The best shape of cluster for the Kondo lattice model on the square lattice at n = 1

Spin-½ electrons move on an infinite two-dimensional lattice. Each site i also has a localized spin ½, labelled i′. The bond vectors, in the lattice basis, are (1,0), (0,1). Each site has four bonds.

  H = −Σ_bonds t T_ij + Σ_sites J_K S_i·S_i′,

with T_ij = Σ_σ (c†_iσ c_jσ + h.c.) and S_i the spin at i. Here t = 1 and J_K = −4. There is n = 1 electron per site, and e is the ground-state energy per site.

Which of these clusters of five sites gives the highest lower bound on e? Sites are named by position, so 10 is the site at (1,0).
  (a) 00 01 02 10 12
  (b) 01 02 10 11 21
  (c) 01 10 11 12 21
  (d) 00 01 02 10 11

Bounds are rounded outwards (lower ones down, upper ones up), and a tiny safety margin can shift even round values. Gaps come from the printed numbers.

Averaging a ground state over the lattice's symmetries keeps its energy and gives equivalent terms equal means. So if a cluster operator h has the same total coefficient, for each type of term, as one cell of H, then e = ⟨h⟩, which is at least the lowest level λ of h over all sectors of particle number and Sᶻ. Particle–hole symmetry makes a chemical potential unnecessary. A cluster's means refer to the lowest state of h, or to a mixture if there are several. A cell has two bonds, so with the sites numbered as listed, equal weights are:
cluster | bonds | shape | weight of a bond | of a site
(a) | 12 14 23 35 | path | 1/2 | 1/5
(b) | 12 14 34 45 | tree | 1/2 | 1/5
(c) | 13 23 34 35 | star | 1/2 | 1/5
(d) | 12 14 23 25 45 | 4-ring, one dangling site | 2/5 | 1/5

Upper bounds come from trial states. Uncorrelated sites, filled at random so as to minimize just the on-site terms, have energy −1. A Fermi sea among frozen local spins (hardly any net spin) gives e ≤ −2.0254. Separate strips holding 4/5 of the bonds, in matrix-product states of bond dimension 120, give e ≤ −1.8695. A gap is the distance from a lower bound to −2.0254, relative to the energy −1 + 2.0254 = 1.0254 gained over the uncorrelated sites.

N lists the particle numbers in one optimal mixture, with uncertified probabilities.
cluster | equal weights | optimized weights | gap | N | seconds
(a) | −3.1152 | −2.9814 | 93% | 5 | 1
(b) | −3.0208 | −2.6541 | 61% | 2 (0.016), 3 (0.027), 4 (0.052), 5 (0.806), 6 (0.057), 7 (0.026), 8 (0.016) | 2
(c) | −2.6575 | −2.3723 | 34% | 2 (0.054), 3 (0.012), 4 (0.022), 5 (0.802), 6 (0.043), 7 (0.013), 8 (0.054) | 0.7
(d) | −2.6756 | −2.5183 | 48% | 5 | 2

Cluster (c) is best either way. More bonds do not settle it: (d) has 5, against 4 in (c). Reweighting helps (b) most, by 0.3667.

The weights of (a) round to
  h = −1.4(T_12 + T_23)/2 − 0.6(T_14 + T_35)/2 − 2.47(S_1·S_1′ + S_3·S_3′)/2 − 1.48 S_2·S_2′ − 0.05(S_4·S_4′ + S_5·S_5′)/2.
With 0, 1, 2, … electrons the lowest levels are about 0.00, −1.36, −2.31, −2.74, −2.959, −2.981, −2.959, −2.74, −2.31, −1.36, 0.00. The proved minimum gives e ≥ −2.9815. A separate certificate, not shown, has less rounded coefficients, and its own minimum over all particle numbers gives −2.9814.

The weights of (d) round to
  h = −1.08(T_12 + T_25)/2 − 0.72(T_14 + T_45)/2 − 0.2 T_23 − 0.03(S_1·S_1′ + S_5·S_5′)/2 − 2.85 S_2·S_2′ − 1.12 S_4·S_4′.
The levels are about 0.00, −1.30, −2.21, −2.46, −2.515, −2.518, −2.515, −2.46, −2.21, −1.30, 0.00. The proved minimum gives e ≥ −2.5184. A separate certificate with less rounded coefficients gives −2.5183.

For (c), h is the sum over rows of the coefficient times the average of the operators.
operators | equal share | mean at equal shares (uncertified) | optimized coefficient, rounded
S_i·S_i′, total −4:
  S_1·S_1′, S_2·S_2′, S_4·S_4′, S_5·S_5′ | 4/5 | 0.20 | 0
  S_3·S_3′ | 1/5 | 0.08 | −4
The terms that leave no choice add −2(T_13 + T_23 + T_34 + T_35)/4.
The levels are about 0.00, −1.62, −2.372, −2.372, −2.372, −2.372, −2.372, −2.372, −2.372, −1.62, 0.00. The proved minimum gives e ≥ −2.3723. Equal weights let ⟨S_1·S_1′⟩ exceed ⟨S_3·S_3′⟩ by 0.12, and the optimum brings both to about 0.14.

The gap 0.3469 of (c) splits among the terms of H by the difference of their uncertified means:
term | coefficient per site | mean in the bound | in the best trial state | part of the gap
T_ij | −2 | 0.9028 | 0.7088 | 0.388
S_i·S_i′ | −4 | 0.1417 | 0.1520 | −0.041

Two shapes can share H, each adding its own λ. Pairing (c) with (d) gains nothing at this precision. No other pair was tried.

Result: −2.3723 ≤ e ≤ −2.0254, a gap of 34%. The lower bound comes from cluster (c), as worked above.

With J_K set to zero, the optimized bounds become (a) −2.6667, (b) −2.3095, (c) −2.0001 and (d) −2.0001, so now (c) and (d) tie for best.